BC¹⁰⁺ at a bond length of 1: finding a lower bound with a short, complete proof

An electron moves around two fixed nuclei on the z axis: A, of charge 6, at z = −0.5, and B, of charge 5, at z = 0.5. Its distances are a from A and b from B. E is the ground-state energy. In atomic units, without the constant Coulomb energy between A and B,
  H = −∇²/2 + V, with V = −6/a − 5/b.
A large variational calculation gives a computed E, which guides the searches but is not used in the proofs. The task is to prove a lower bound without a basis set, and to find an upper bound.

Use the prolate spheroidal coordinates λ = a + b and μ = a − b, and let p = λ² − μ², so that λ ≥ 1, −1 ≤ μ ≤ 1 and V = 2μ/p − 22λ/p. The lowest state is unique and has no nodes, so it is a function of λ and μ. With Δ = ∇²,
  |∇λ|² = 4(λ² − 1)/p, |∇μ|² = 4(1 − μ²)/p, ∇λ·∇μ = 0, Δλ = 8λ/p, Δμ = −8μ/p.

The local energy of φ = exp(−S) is
  W = Hφ/φ = V + ΔS/2 − |∇S|²/2.
For any state ψ of this form, integration by parts gives ⟨ψ|H − W|ψ⟩ = ∫|∇ψ − ψ∇φ/φ|²/2 ≥ 0, so E ≥ inf W (Barta's inequality). Here S must be finite inside the region. It may have cusps, but no kink across a surface, which would add a delta function to W. To be checked by hand, the proof must be short, so allow at most 15 terms in the numerator of W minus a constant, as one fraction in λ and μ. Limits are for ε → 0⁺. Proved bounds are rounded outwards, the window comes from the printed bounds, and its percentage is rounded up.

A beam search adds simple terms to S one at a time, within that limit, with constants sized from the variational calculation. At each step it keeps up to three forms of S, judged by their gap to the computed E and the length of the numerator, and in all it tries about 70. The steps below retrace the start of the winning form, and show in hindsight that all but the last fall short of the final bound. Each new term is compared with others that are picked afterwards, from those that do clearly worse, or from the best few of those that are too long for the search.

Start with S = αλ + βμ, for which
  W = −2α²(λ² − 1)/p − 2β²(1 − μ²)/p + 2(2α − 11)λ/p + 2(1 − 2β)μ/p.
A search over simple configurations finds a few that bound inf W from above.
  At λ = 1, μ = 1 − ε (at B), εW tends to C₁ = 2α − 2β − 10, which must not be negative.
  At λ = 1.2, μ = −1 (on the axis, 0.10 from A), W is W₁ = −2α² + 120α/11 + 100β/11 − 710/11.
So inf W ≤ W₁ + 50C₁/11 = −2α² + 20α − 110 = −60 − 2(α − 5)². Whatever the coefficients, that is at most −60.

Some candidates for a term γf, with all the coefficients optimized (computed):
  f | terms in the numerator | best γ | inf W
  ln(λ) | 7 | no gain (meaning under about 1% of what is left to gain)
  μ² | 7 | −1.2 | −25.1
  1/(4 − μ) | 17 | −73 | −24.1
  μ⁴/λ² | 15 | −0.90 | −31.4
  ln(2 + λ² − μ²) | 22 | 2.9 | −28.7
  ln(1 + λ + μ) | 15 | no gain
Another candidate within the limit, ln(1 + μ²), does better at this step. But the winning form has f = μ², for which Δf = 8(1 − 3μ²)/p, so that S = αλ + βμ + γμ² and
  W = 4γ(1 − μ²)/p − 2α²(λ² − 1)/p + 2(2α − 11)λ/p + 2(1 − 2β)μ/p − 8γμ²/p − 2(1 − μ²)(β + 2γμ)²/p.
A search over simple configurations finds a few that bound inf W from above.
  At λ = 1, μ = −0.75 (between A and B, 0.13 from A), W is W₁ = −2β² + 6βγ − 9γ²/2 + 64α/7 + 48β/7 − 44γ/7 − 376/7.
  At λ = 1.6, μ = −1 (on the axis, 0.30 from A), W is W₂ = −2α² + 160α/39 + 100β/39 − 200γ/39 − 310/13.
  At λ = 1.6, μ = 1 (on the axis, 0.30 from B), W is W₃ = −2α² + 160α/39 − 100β/39 − 200γ/39 − 830/39.
So inf W ≤ 50W₁/103 + 215W₂/618 + W₃/6 = −106α²/103 − 100β²/103 + 300βγ/103 − 225γ²/103 + 184160α/28119 + 320000β/84357 − 160000γ/28119 − 3198640/84357, which is concave. Whatever the coefficients, that is at most −23.79.

Some candidates for a term δf, with all the coefficients optimized (computed):
  f | terms in the numerator | best δ | inf W
  μ⁶ | 13 | 0.10 | −24.33
  1/(3 − μ) | 19 | −28 | −24.06
  λ² | 9 | no gain
  μ³ | 9 | −0.41 | −23.51
  λμ | 11 | no gain
  1/λ² | 12 | 0.032 | −25.00
  μ⁴/λ² | 18 | 0.070 | −24.88
Another candidate within the limit, ln(0.5 + μ²), does better at this step. But the winning form has f = μ³, for which Δf = 24(μ − 2μ³)/p, so that S = αλ + βμ + γμ² + δμ³.
The winning form has one more term, ln(λ), which raises inf W to about −23.37 (computed). But no short proof is found beyond this step, so stop here.
This step's optimum has α ≈ 3.12, β ≈ 1.51, γ ≈ −1.32 and δ ≈ −0.414. To leave room to round the coefficients, aim for E ≥ −23.56. No short proof of that is found, so settle for E ≥ −23.7. The best bound proved along the way is E ≥ −23.56, with S = 25λ/8 + 3μ/2 − 4μ²/3 − 5μ³/12, but its proof is not short enough to check by hand.

Round the coefficients to fractions one at a time, optimizing the rest again. Repeat with larger denominators, and keep the shortest proof found. With S = 25λ/8 + 35μ/24 − 31μ²/24 − 3μ³/8,
  p(V + 23.7) = 237λ²/10 − 22λ + 2μ − 237μ²/10
  pΔS/2 = 25λ/2 − 31/6 − 31μ/3 + 31μ²/2 + 9μ³
  p|∇S|²/2 = 625(λ² − 1)/32 + 2(1 − μ²)(35/24 − 31μ/12 − 9μ²/8)²
The variables separate, as p(W + 23.7) = F + G with
  F = 625/32 − 19λ/2 + 667λ²/160
  G = −31/6 − 25μ/3 − 41μ²/5 + 9μ³ − 2(1 − μ²)(35/24 − 31μ/12 − 9μ²/8)²
Numerically, F is lowest near λ = 1.14, at 14.119, and G near μ = −1.00, at −14.033. As p > 0, it is enough to prove F ≥ 14.1 and G ≥ −14.1.
Clearing the denominators of F,
  N = 160(F − 14.1) = 869 − 1520λ + 667λ²
Put λ = 1 + w, with w ≥ 0. Then
  N = 16 − 186w + 667w²
Rounding each coefficient down gives N ≥ 2Q, where
  Q = 8 − 95w + 330w²
    Its terms come closest to cancelling near w = 0.16, so try simple squares, including some that are small there, and choose among them by linear programming:
    = 8(1 − 6w)² + w + 42w²
Clearing the denominators of G,
  M = 1440(14.1 + G) = 6739 + 9700μ − 15453μ² − 25480μ³ + 6125μ⁴ + 16740μ⁵ + 3645μ⁶
Put μ = 1 − 2v, with 0 ≤ v ≤ 1. Then
  M = 2016 − 64848v + 667728v² − 1914560v³ + 2312000v⁴ − 1235520v⁵ + 233280v⁶
    = 290(1 − v)²(2 − 31v + 29v²)² + 71(1 − v)(6 − 91v + 98v²)²/3 + 33v²(3 − 4v²)² + 10692v²(1 − v)⁴ + (1 − v)²(1 − v²)(3 + 134v + 21937v² + 50v³) + 1 + v²/3 + v³/3 + 5v⁴/3 + 8v⁵/3 + 7v⁶ + 50v⁷
In the final forms, every term is a product of squares and of factors that are nonnegative in the allowed ranges, so W ≥ −23.7 everywhere, and E ≥ −23.7.

For an upper bound, try ψ = P exp(−S), with S = αλ and P a polynomial. With the parameters optimized (computed), a constant polynomial gives −17.801. Add up to three more terms, one at a time, for as long as each closes at least 5% of the gap to the computed E and leaves the working short.
For the first of them, 10 candidates are tried. The best, and a few of those that do clearly worse, would give:
  μ⁴: −20.811
  μ²: −20.914
  λμ: −19.424
  λ: −17.803
Keep μ².
The other nine are tried for the next term, and are listed in the same way:
  μ³: −22.429
  λ³: −20.914
  λ²: −20.914
Keep μ³.
The other eight are tried for the next term, and are listed in the same way:
  μ: −22.810
  λμ: −22.777
  λμ²: −22.429
  μ⁴: −22.702
Keep μ.

Take S = 3λ and P = 1 + 6μ² − 5μ³ − 2μ. By the variational principle E ≤ ⟨WP² + |∇P|²/2⟩/⟨P²⟩, where ⟨X⟩ is the mean of X with weight exp(−2S). Here
  W = V + ΔS/2 − |∇S|²/2 = 2(9 − 5λ + μ − 9λ²)/p
  P² = 1 − 4μ + 16μ² − 34μ³ + 56μ⁴ − 60μ⁵ + 25μ⁶
  |∇P|²/2 = 2(4 − 48μ + 200μ² − 312μ³ + 21μ⁴ + 360μ⁵ − 225μ⁶)/p
The volume element is proportional to λ² − μ², with μ from −1 to 1 and λ from 1 to ∞. Every integrand is then a polynomial times exp(−kλ), and the integrals Aₙ of λⁿ exp(−kλ) obey Aₙ = A₀ + nAₙ₋₁/k.
With the exact means, ⟨P²⟩ ≈ 14.2115 and ⟨WP² + |∇P|²/2⟩ ≈ −323.922, which proves E ≤ −22.792.

Together, −23.7 ≤ E ≤ −22.792, a window of 0.908. The continuum starts at 0, so the state is bound, and the window is at most 4.0% of its binding energy.